Quantum Max Cut on a graph with 13 vertices and 17 edges

On 13 qubits, hᵢⱼ = (1 − SWAPᵢⱼ)/2 projects on a singlet. Bound the top eigenvalue λ of Σ hᵢⱼ over the 17 edges 1–2, 1–12, 2–3, 2–13, 3–4, 4–5, 5–6, 6–7, 6–9, 7–8, 8–9, 9–10, 10–11, 10–13, 11–12, 11–13, 12–13.

Bounds are rounded outwards (lower ones down, upper ones up). Percentages come from the printed bounds, and the share of λ that the matching achieves is rounded down.

Any state's score bounds λ from below. A maximum cut, {1,3,5,7,9,11,13} | {2,4,6,8,10,12}, misses 11–13, and scores 16/2 as a product state. Singlets on the matching 2–13, 3–4, 5–6, 7–8, 9–10, 11–12 leave 1/4 on the other edges, and score 6 + 11/4 = 8.75.

From above, a star of d edges has Σh ≤ (d+1)/2, so the positive parts of 2⟨h⟩ − 1 form a fractional matching. Its dual, yᵢ + yⱼ ≥ 1 with y = 1/2 on every vertex, gives λ ≤ (17 + 6.5)/2 = 11.75.

Squares of Hermitian operators are nonnegative, and expand by h² = h and {hᵢⱼ, hᵢₖ} = (hᵢⱼ + hᵢₖ − hⱼₖ)/2.
  (2 − (h₁,₂ + h₂,₃ + h₂,₁₃))² = 4 − 2(h₁,₂ + h₂,₃ + h₂,₁₃) − 0.5(h₁,₃ + h₁,₁₃ + h₃,₁₃), weight 153
  (3 − 2(h₃,₄ + h₄,₅))² = 9 − 6(h₃,₄ + h₄,₅) − 2h₃,₅, weight 51
  (9 − 6h₅,₆ − 4h₆,₇ − 3h₆,₉)² = 81 − 51h₅,₆ − 38h₆,₇ − 30h₆,₉ − 12h₅,₇ − 9h₅,₉ − 6h₇,₉, weight 6
  (4 − 2h₆,₇ − 3h₇,₈)² = 16 − 9h₆,₇ − 12h₇,₈ − 3h₆,₈, weight 8
  (4 − 3h₇,₈ − 2h₈,₉)² = 16 − 12h₇,₈ − 9h₈,₉ − 3h₇,₉, weight 17
  (9 − 3h₆,₉ − 4h₈,₉ − 6h₉,₁₀)² = 81 − 30h₆,₉ − 38h₈,₉ − 51h₉,₁₀ − 6h₆,₈ − 9h₆,₁₀ − 12h₈,₁₀, weight 4
  (2 − (h₉,₁₀ + h₁₀,₁₁ + h₁₀,₁₃))² = 4 − 2(h₉,₁₀ + h₁₀,₁₁ + h₁₀,₁₃) − 0.5(h₉,₁₁ + h₉,₁₃ + h₁₁,₁₃), weight 51
  (2 − (h₁,₁₂ + h₁₁,₁₂ + h₁₂,₁₃))² = 4 − 2(h₁,₁₂ + h₁₁,₁₂ + h₁₂,₁₃) − 0.5(h₁,₁₁ + h₁,₁₃ + h₁₁,₁₃), weight 153
  (3 − 2(h₁₀,₁₁ + h₁₀,₁₃ + h₁₁,₁₃))² = 9 − 6(h₁₀,₁₁ + h₁₀,₁₃ + h₁₁,₁₃), weight 34
The weighted sum is ≥ 0, with constant 153×4 + 51×9 + 6×81 + 8×16 + 17×16 + 4×81 + 51×4 + 153×4 + 34×9 = 3403. Dropping non-edges, each coefficient of −h should reach 306:
  1–2: 153×2 = 306
  1–12: 153×2 = 306
  2–3: 153×2 = 306
  2–13: 153×2 = 306
  3–4: 51×6 = 306
  4–5: 51×6 = 306
  5–6: 6×51 = 306
  6–7: 6×38 + 8×9 = 300, short by 6
  6–9: 6×30 + 4×30 = 300, short by 6
  7–8: 8×12 + 17×12 = 300, short by 6
  8–9: 17×9 + 4×38 = 305, short by 1
  9–10: 4×51 + 51×2 = 306
  10–11: 51×2 + 34×6 = 306
  10–13: 51×2 + 34×6 = 306
  11–12: 153×2 = 306
  11–13: 51×0.5 + 153×0.5 + 34×6 = 306
  12–13: 153×2 = 306
Since h ≤ 1, λ ≤ (3403 + 19)/306 < 11.1831.

Diagonalization certifies 10.5789 ≤ λ ≤ 10.5790. Measured from the lower end, the stars are 11% off and these squares 5.7%. At level k of a hierarchy, a semidefinite program finds the best sum of squares of degree-k polynomials in Paulis or swaps:
  Pauli level 1 (78 moments): λ ≤ 15.5001, 47% off
  swap level 1 (2223 moments, 3 s): λ ≤ 10.7431, 1.6% off
  Pauli level 2 (2223 moments, 4 s): λ ≤ 10.6292, 0.48% off

Uncertified ⟨h⟩ at swap level 1 (in brackets, the top eigenstate): 0.67 (0.70) on 1–2, 0.70 (0.67) on 1–12, 0.62 (0.57) on 2–3, 0.65 (0.66) on 2–13, 0.74 (0.73) on 3–4, 0.71 (0.71) on 4–5, 0.65 (0.58) on 5–6, 0.66 (0.67) on 6–7, 0.63 (0.65) on 6–9, 0.78 (0.76) on 7–8, 0.67 (0.70) on 8–9, 0.60 (0.50) on 9–10, 0.69 (0.78) on 10–11, 0.58 (0.57) on 10–13, 0.61 (0.62) on 11–12, 0.17 (0.04) on 11–13, 0.60 (0.66) on 12–13. The relaxation puts 24.016 on the 78 pairs within {1…13}, where a total spin ≥ 1/2 allows (13 − 1)(13 + 3)/8 = 24. That constraint alone gains almost nothing.

By the printed squares alone, the matching achieves 8.75/11.1831 ≥ 78.2% of λ. With an integral matching the star formula would read (17 + 6)/2 = 11.5, and the squares prove that too.